Quantum bond vibrations in pentadienyl, C₅H₇

In a Su–Schrieffer–Heeger model without Coulomb terms, 5 π electrons in all, each of spin ½, move on 5 carbon atoms, bonded along 1–2–3–4–5. The one-electron matrix h has −t on each of the 4 bonds, and each t is the coordinate of its own untruncated oscillator, with the potential (t − 1)²/κ and the quantum ω. In units of an unstrained bond's hopping, κ = 0.4 and ω = 0.2. Enclose the ground energy E, counted from the free oscillators' zero-point energy.

Bounds are rounded outwards (lower ones down, upper ones up), and both terms of a bond's energy are rounded so as to lower it. The tables' gaps come from the printed numbers.

At t = 1, det(x + h) = x(x − 1)(x + 1)(x² − 3). The occupied Hückel levels are −1.732, −1.000, 0, the last singly, which give −5.464. A Lewis structure that doubles 2–3, 4–5, at t = 1.4, gives E ≤ −2·2.4 = −4.8.

At any geometry the electrons' energy is at least −tr|X|, with X = h − μ, and tr|X| ≤ tr(A + XA⁻¹X)/2 for every matrix A > 0. That is quadratic in the t's, so H lies above a set of softened harmonic oscillators. For μ = 0 and a diagonal A, each atom adds −A/2. A bond gains −ct², with c the mean of 1/A on its two atoms, and its ground energy is −c/(1 − κc) + (ω/2)(√(1 − κc) − 1).
A = 1.7, as in McClelland's bound, gives E ≥ −5·0.85 − 4(0.7693 + 0.0126) = −7.3776. Better, take A = 1.4 on the two atoms with one bond and 1.8 on the three atoms with two bonds:
two bonds of type 1–2: c = 40/63, 1 − κc = 47/63, energy −0.8511 − 0.0137
two bonds of type 2–2: c = 5/9, 1 − κc = 7/9, energy −0.7143 − 0.0119
So E ≥ −(2·1.4 + 3·1.8)/2 − 2·0.8648 − 2·0.7262 = −7.282.

From above, relaxing the bonds to t = 1 + κp, with p the bond order, moves the levels to −2.18, −1.32, 0, at an elastic cost of 0.769. From the unrounded levels, that determinant gives E ≤ −6.230, and mixing in states with one phonon and one electron–hole pair gives E ≤ −6.249 (20 ms). The tables give upper minus lower bound relative to the upper bound's gain over Hückel, here 0.785. The choice A = |X|, with μ at the Fermi level, makes the inequality exact at one geometry, but here μ lies on the half-filled level, so |X| is singular. The first two rows are worked above, and the last bound is a separate certificate with a full matrix A.
A | E ≥ | gap
a number | −7.3776 | 144%
by number of bonds | −7.282 | 132%
optimized (5 ms) | −6.472 | 28%

The optimized A leaves frequencies of 0.49, 0.52, 0.87, 0.89 times ω. Against the determinant it loses 0.242, 49% of that in the potential's minimum and 51% in zero-point energy, while the phonon admixture gains 0.019. Uncertified:
bonds | relaxed t | mean t in the lower bound
1–2, 4–5 | 1.32 | 1.32
2–3, 3–4 | 1.22 | 1.22

one change | range of relaxed t | E ≥, optimized A | E ≤ | gap
ω = 0.03 | as above | −6.345 | −6.233 | 15%
ω = 0.3 | as above | −6.530 | −6.257 | 34%
ω = 0.5 | as above | −6.632 | −6.270 | 45%
ω = 1 | as above | −6.844 | −6.296 | 66%
κ = 0.1 | 1.06 to 1.08 | −5.756 | −5.660 | 49%
κ = 0.2 | 1.11 to 1.16 | −6.000 | −5.857 | 36%
κ = 0.3 | 1.17 to 1.24 | −6.238 | −6.053 | 31%
κ = 1.2 | 1.64 to 1.99 | −8.328 | −7.815 | 22%
κ = 1.5 | 1.79 to 2.25 | −9.030 | −8.402 | 21%